Positive operators on three qubits: is (A + B)² ≥ A²?

X, Y, Z are Pauli matrices, and a string is a product of them. Show that A and B are nonnegative, and decide whether (A + B)² ≥ A², as it would be for numbers.
  (a) A = 6 − X₁X₃ + Z₂X₃ − 4X₁Z₃; B = 7 − 4X₁X₂ + 2X₁Z₃
  (b) A = 7 − X₁X₃ − Z₂X₃ + 4X₁Z₃; B = 6 − 3X₁X₂ − 3X₁Z₃
  (c) A = 9 + 3X₁X₃ − 4Z₂X₃ − 4X₁Z₃; B = 5 + X₁X₂ + 4X₁Z₃
  (d) A = 6 − 4X₁X₃ + Z₂X₃ − X₁Z₃; B = 2 + X₁X₂ − X₁Z₃

Bounds are rounded outwards (lower ones down, upper ones up).

(a) A sum Σ aP of mutually anticommuting strings squares to Σ a², so it is at least −√(Σ a²). Splitting the terms into such groups,
  Z₂X₃ − 4X₁Z₃ ≥ −√(1 + 16) = −√17
  −X₁X₃ ≥ −1
and A ≥ 5 − √17 ≥ 0.87. Likewise
  −4X₁X₂ + 2X₁Z₃ ≥ −6 (term by term)
and B ≥ 1. If A and B commuted, that would settle it. But AB − BA = 4iY₃ − 8iX₁Y₂X₃ − 4iX₁Z₂Y₃.

Anticommuting pairs drop out of the symmetric product: AB + BA = 68 + 8X₂X₃ − 14X₁X₃ + 14Z₂X₃ + 32X₂Z₃ − 32X₁Z₃ − 48X₁X₂, and B² = 69 − 16X₂Z₃ − 56X₁X₂ + 28X₁Z₃. The question is whether M = (A + B)² − A² = AB + BA + B² = 137 + 2H is nonnegative, where H = 4X₂X₃ − 7X₁X₃ + 7Z₂X₃ + 8X₂Z₃ − 2X₁Z₃ − 52X₁X₂.

Grouping again,
  −52X₁X₂ + 7Z₂X₃ ≥ −√(2704 + 49) = −√2753
  −7X₁X₃ + 8X₂Z₃ ≥ −√(49 + 64) = −√113
  4X₂X₃ − 2X₁Z₃ ≥ −√(16 + 4) = −2√5
So M ≥ 137 − 4√5 − 2√113 − 2√2753 ≥ 1.857, and here the inequality holds. M's least eigenvalue (uncertified) is about 18.574.

(b) Grouping the terms,
  −Z₂X₃ + 4X₁Z₃ ≥ −√(1 + 16) = −√17
  −X₁X₃ ≥ −1
and A ≥ 6 − √17 ≥ 1.87. Likewise
  −3X₁X₂ − 3X₁Z₃ ≥ −6 (term by term)
and B ≥ 0. But AB − BA = −6iY₃ + 6iX₁Y₂X₃ − 6iX₁Z₂Y₃.

Now AB + BA = 60 + 6X₂X₃ − 12X₁X₃ − 12Z₂X₃ − 24X₂Z₃ + 6X₁Z₃ − 42X₁X₂, and B² = 54 + 18X₂Z₃ − 36X₁X₂ − 36X₁Z₃. The question is whether M = AB + BA + B² = 114 + 6H is nonnegative, where H = X₂X₃ − 2X₁X₃ − 2Z₂X₃ − X₂Z₃ − 5X₁Z₃ − 13X₁X₂.

Take the state (unnormalized, with Z = 1 on ↑):
  |↑↑↑⟩ − 6|↑↑↓⟩ + 6|↑↓↓⟩ + |↓↑↑⟩ + 6|↓↑↓⟩ + 2|↓↓↑⟩ − 6|↓↓↓⟩ on sites 1, 2 and 3, with ⟨X₁X₂⟩ = ⟨X₂Z₃⟩ = 74/75, ⟨X₁X₃⟩ = ⟨X₂X₃⟩ = ⟨Z₂X₃⟩ = 4/25, ⟨X₁Z₃⟩ = 73/75
This gives ⟨H⟩ = 4/25 − 2·(4/25) − 2·(4/25) − 74/75 − 5·(73/75) − 13·(74/75) = −19.16. Then ⟨M⟩ = 114 + 6·(−19.16) = −0.96, so the inequality is false. M's least eigenvalue is about −1.179.

(c) Grouping the terms,
  −4Z₂X₃ − 4X₁Z₃ ≥ −√(16 + 16) = −4√2
  3X₁X₃ ≥ −3
and A ≥ 6 − 4√2 ≥ 0.34. Likewise
  X₁X₂ + 4X₁Z₃ ≥ −5 (term by term)
and B ≥ 0. But AB − BA = −24iY₃ − 8iX₁Y₂X₃ + 32iX₁Z₂Y₃.

Now AB + BA = 58 + 6X₂X₃ + 30X₁X₃ − 40Z₂X₃ − 8X₂Z₃ + 32X₁Z₃ + 18X₁X₂, and B² = 42 + 8X₂Z₃ + 10X₁X₂ + 40X₁Z₃. The question is whether M = AB + BA + B² = 100 + 2H is nonnegative, where H = 3X₂X₃ + 15X₁X₃ − 20Z₂X₃ + 36X₁Z₃ + 14X₁X₂.

Take the state:
  6|↑↑↑⟩ + 6|↑↑↓⟩ + 6|↑↓↑⟩ − 7|↑↓↓⟩ − 6|↓↑↑⟩ + 2|↓↑↓⟩ − |↓↓↑⟩ − 7|↓↓↓⟩ on sites 1, 2 and 3, with ⟨X₁X₂⟩ = −196/247, ⟨X₁X₃⟩ = −118/247, ⟨X₁Z₃⟩ = −206/247, ⟨X₂X₃⟩ = 68/247, ⟨Z₂X₃⟩ = 118/247
This gives ⟨H⟩ = 3·(68/247) + 15·(−118/247) − 20·(118/247) + 36·(−206/247) + 14·(−196/247) ≤ −57.0283. Then ⟨M⟩ ≤ 100 + 2·(−57.0283) = −14.0566, so the inequality is false. M's least eigenvalue is about −14.147.

(d) Grouping the terms,
  −4X₁X₃ − X₁Z₃ ≥ −√(16 + 1) = −√17
  Z₂X₃ ≥ −1
and A ≥ 5 − √17 ≥ 0.87. Likewise
  X₁X₂ − X₁Z₃ ≥ −2 (term by term)
and B ≥ 0. But AB − BA = −8iY₃ + 2iX₁Y₂X₃ + 2iX₁Z₂Y₃.

Now AB + BA = 26 − 8X₂X₃ − 16X₁X₃ + 4Z₂X₃ − 2X₂Z₃ − 16X₁Z₃ + 12X₁X₂, and B² = 6 − 2X₂Z₃ + 4X₁X₂ − 4X₁Z₃. The question is whether M = AB + BA + B² = 32 + 4H is nonnegative, where H = −2X₂X₃ − 4X₁X₃ + Z₂X₃ − X₂Z₃ − 5X₁Z₃ + 4X₁X₂.

Take the state:
  6|↑↑↑⟩ − 7|↑↓↑⟩ − 3|↑↓↓⟩ + 5|↓↑↑⟩ + 2|↓↑↓⟩ − 7|↓↓↑⟩ − |↓↓↓⟩ on sites 1, 2 and 3, with ⟨X₁X₂⟩ = −166/173, ⟨X₁X₃⟩ = 80/173, ⟨X₁Z₃⟩ = 152/173, ⟨X₂X₃⟩ = −74/173, ⟨X₂Z₃⟩ = −150/173, ⟨Z₂X₃⟩ = −36/173
This gives ⟨H⟩ = −2·(−74/173) − 4·(80/173) − 36/173 + 150/173 − 5·(152/173) + 4·(−166/173) = −1482/173 ≤ −8.5664. Then ⟨M⟩ = 32 + 4·(−1482/173) = −392/173 ≤ −2.2658, so the inequality is false. M's least eigenvalue is about −2.351.